Particular solutions in a notched pentagon

The vertices are A(0, 0), B(1, 2), C(1, 0), D(4, 3) and E(0, 3), anticlockwise. Enclose the lowest eigenvalues of the continuum −∇² with hard walls.

Bounds are rounded outwards (lower ones down, upper ones up), and the relative error ε is rounded up.

In polar coordinates about a corner, with θ = 0 on the next side and continuous across the polygon, write [ν] = J_ν(2.25r) sin νθ. If ν is a multiple of 180°/angle, this vanishes on both adjacent sides. The sum u of the terms below solves −∇²u = 2.25²u exactly, and is fitted to be small on the walls. Every fit starts from an accurate finite-element estimate of the level.

corner | angle | terms | r, θ at (1.8, 2.2) | value there
A | 26.57° | 0.5[6.776] | 2.843, −12.7° | −0.097
B | 333.43° | 0.88[0.540] + 0.76[1.080] + 0.43[1.620] − 0.31[2.159] − 0.72[2.699] − 0.11[3.239] + 0.77[3.779] + 0.56[4.319] + 0.02[4.859] + 0.15[5.398] | 0.8246, 104.0° | 1.052
C | 45° | 0.15[4] | 2.341, 25.0° | 0.059
D | 45° | −0.04[4] | 2.341, 20.0° | −0.016
E | 90° | 0.03[2] | 1.970, 66.0° | 0.005

side | u at its midpoint, corner by corner | proved bound on its size along the side
AB | −0.0108 + 0.0094 + 0.0024 = 0.0010 | 0.0099
BC | −0.0021 + 0.0037 + 0.0009 = 0.0025 | 0.0099
CD | 0.068 − 0.042 − 0.008 = 0.018 | 0.028
DE | −0.1263 + 0.1252 + 0.0184 = 0.0173 | 0.019
EA | 0.0185 − 0.0308 + 0.0104 = −0.0019 | 0.013

On the disc of radius 0.8 about (1.8, 2.2), the angular mean of u is 1.003 J₀(2.25r), whose square integrates to 1.003²π×0.8²(J₀² + J₁²), with J₀ = 0.340 and J₁ = 0.582 at the rim. So ‖u‖ ≥ 0.958. Then ε = (wall maximum)√area/‖u‖ ≤ 0.028√6.5/0.958 ≤ 0.075, and Moler–Payne puts a level between 2.25²/(1 ± ε), in [4.70, 5.48]. It is λ₁, since finite elements prove λ₂ ≥ 9.51. Longer sums, with the wavenumber refitted, give:

terms | relative error ε | lower | upper | time
16 | 0.075 | 4.72 | 5.50 | 0.2 s
24 | 0.024 | 4.97 | 5.22 | 0.3 s
32 | 0.0013 | 5.086 | 5.101 | 0.4 s
40 | 0.00057 | 5.0905 | 5.0964 | 0.5 s
48 | 0.00011 | 5.0928 | 5.0940 | 0.5 s

With one corner left out and all 32 terms placed at the others, ε is useless without B (ν = 0.540), 0.0013 without C (ν = 4), 0.0011 without A (ν = 6.776), 0.0011 without D (ν = 4) and 0.00057 without E (ν = 2).

Higher levels are enclosed in the same way, and numbered by finite-element bounds on their neighbours.

level | the one before ≤ | the next ≥ | ε, 48 terms | enclosure
2 | 5.10 | 10.9 | 0.00030 | 9.7485 to 9.7544
3 | 9.76 | 13.9 | 5.2×10⁻⁵ | 11.0634 to 11.0647
4 | 11.1 | 17.7 | 0.00013 | 14.1398 to 14.1436